Ground state of 23 particles with the Coulomb repulsion 1/r in a 2D quartic trap

23 identical classical particles move in 2 dimensions, each with the energy U = ρ⁴/4 at distance ρ from the centre. Each of the 253 pairs adds v = 1/r, with r the straight-line distance. Enclose the lowest energy E₀ over all configurations.

Bounds, including the cost of any other n, are rounded outwards (lower ones down, upper ones up). Gaps come from the printed bounds.

The tangent in r² at r = 2.17 gives v ≥ 0.69124 − 0.048932r² (rounded outwards). As Σ_pairs r² ≤ 23 Σρ², each particle is left with U − 1.125436ρ² ≥ −1.2667, and E₀ ≥ 145.7. A regular 23-gon at ρ = 1.64 has the distances 0.447, 0.885, 1.307, 1.704, 2.07, 2.397, 2.68, 2.912, 3.091, 3.211, 3.272. Unrounded, they give v = 2.2390, 1.1300, 0.76525, 0.58677, 0.48310, 0.41716, 0.37318, 0.34338, 0.32356, 0.31139, 0.30559, with U = 1.808487, so E₀ ≤ 209.0.

The best of 600 numerical descents (one mirror line), with its particles grouped by ρ, and with distances and energies from the unrounded positions:
particles | ρ | azimuths φ (°) | nearest r | ΣU | Σv within
1 | 0.0004 | – | 1.017 | 0 | 0
7 | 1.02 | 21 72 123 175 226 278 330 | 0.78 to 0.8 | 1.8958 | 15.8143
15 | 1.73 to 1.8 | 0 24 48 72 96 120 145 168 193 216 241 264 288 312 336 | 0.72 to 0.74 | 36.6227 | 57.3672
Pairs between rows add 6.8614 (1 with 2), 8.4899 (1 with 3), 65.5415 (2 with 3). The total, verified and rounded up, gives E₀ ≤ 192.593.

Let K(x, x′) = Σ_m K_m(ρ, ρ′) cos m(φ − φ′). If each K_m is a positive semidefinite form in a few functions of ρ, then Σ_ij K, with i = j included, is a sum of squares. Subtracting it and sharing the one-body terms among the pairs gives E₀ ≥ 253 min [v − 2K(x, x′) + W(x) + W(x′)] with W = [U − K(x, x)]/22. With functions adapted to the trial configuration above, a semidefinite program picks K at sampled positions, and the minimum is then bounded rigorously on small cells, and far out by the growth of U. Its dual, the relaxed optimum, is a pair distribution that no configuration need have. The table gives its (uncertified) particle count and mean ρ in zones cut midway between the rows above. Gaps are relative to 23a|v′(a)| = 31.3, with a = 0.735 the median nearest distance.
functions for m = 0, 1, … | relaxed optimum | lower bound | gap | seconds
3 2 1 1 1 | 1.34 at 0.23, 3.68 at 1.1, 17.98 at 1.63 | 180.0 | 40% | 4.3
4 3 2 2 1 1 1 1 | 0.42 at 0.12, 3.84 at 0.89, 18.74 at 1.61 | 187.44 | 16% | 4.8
6 4 4 3 3 3 2 2 1 1 1 | 0.84 at 0.28, 6.53 at 0.98, 15.63 at 1.75 | 191.808 | 2.5% | 7.3
8 6 6 5 5 4 4 4 3 3 2 2 2 1 1 1 | 1 at 0.01, 7.36 at 1.04, 14.64 at 1.77 | 192.518 | 0.24% | 9.8
10 9 8 7 7 7 6 6 5 5 5 4 4 3 3 3 2 2 2 1 1 1 | 1 at ≈0, 7.3 at 1.04, 14.7 at 1.77 | 192.541 | 0.17% | 28

A harmonic costs nothing on a thin ring where its own sum vanishes. On the trial's largest row, the unrounded angles give Σ_ij cos m(φ − φ′) = 0.0006, 5×10⁻⁷, 7×10⁻⁹, 0, 7×10⁻⁸, 1×10⁻⁵, 0.05, 0.07, 0.0001, 2×10⁻⁷, 7×10⁻⁹, 5×10⁻⁸, 6×10⁻⁵, 0.12 for m = 1 to 14. Of the best kernel's gap of 0.052 (with shares from unrounded values), 16% is the trial's Σ_ij K, led by m = 0 (12%). Passing from sampled positions to whole cells loses 67%, and the rest is pairs above the minimum.

The number n of particles with ρ < 0.5 is 1 in the trial and 1 in the best kernel's relaxed optimum. Once n is fixed, pairs with two, one or no particles there can have separate minima. For n = 1 a new kernel gives 22 × 0.761706 + 231 × 0.760978 ≥ 192.543. One more kernel is made for n = 0 and one for n = 2 to 23 together (69 s in all), and each n takes the best bound from any kernel, the earlier ones included:
n | E, at least
0 | 192.750
1 | 192.543
2 | 192.758
3 | 193.021
4 to 23 | 193.292
Every ground state thus has n = 1, and any other n costs at least 0.15 more. In all, 192.543 ≤ E₀ ≤ 192.593, a gap of 0.16% against the tangent's 150%.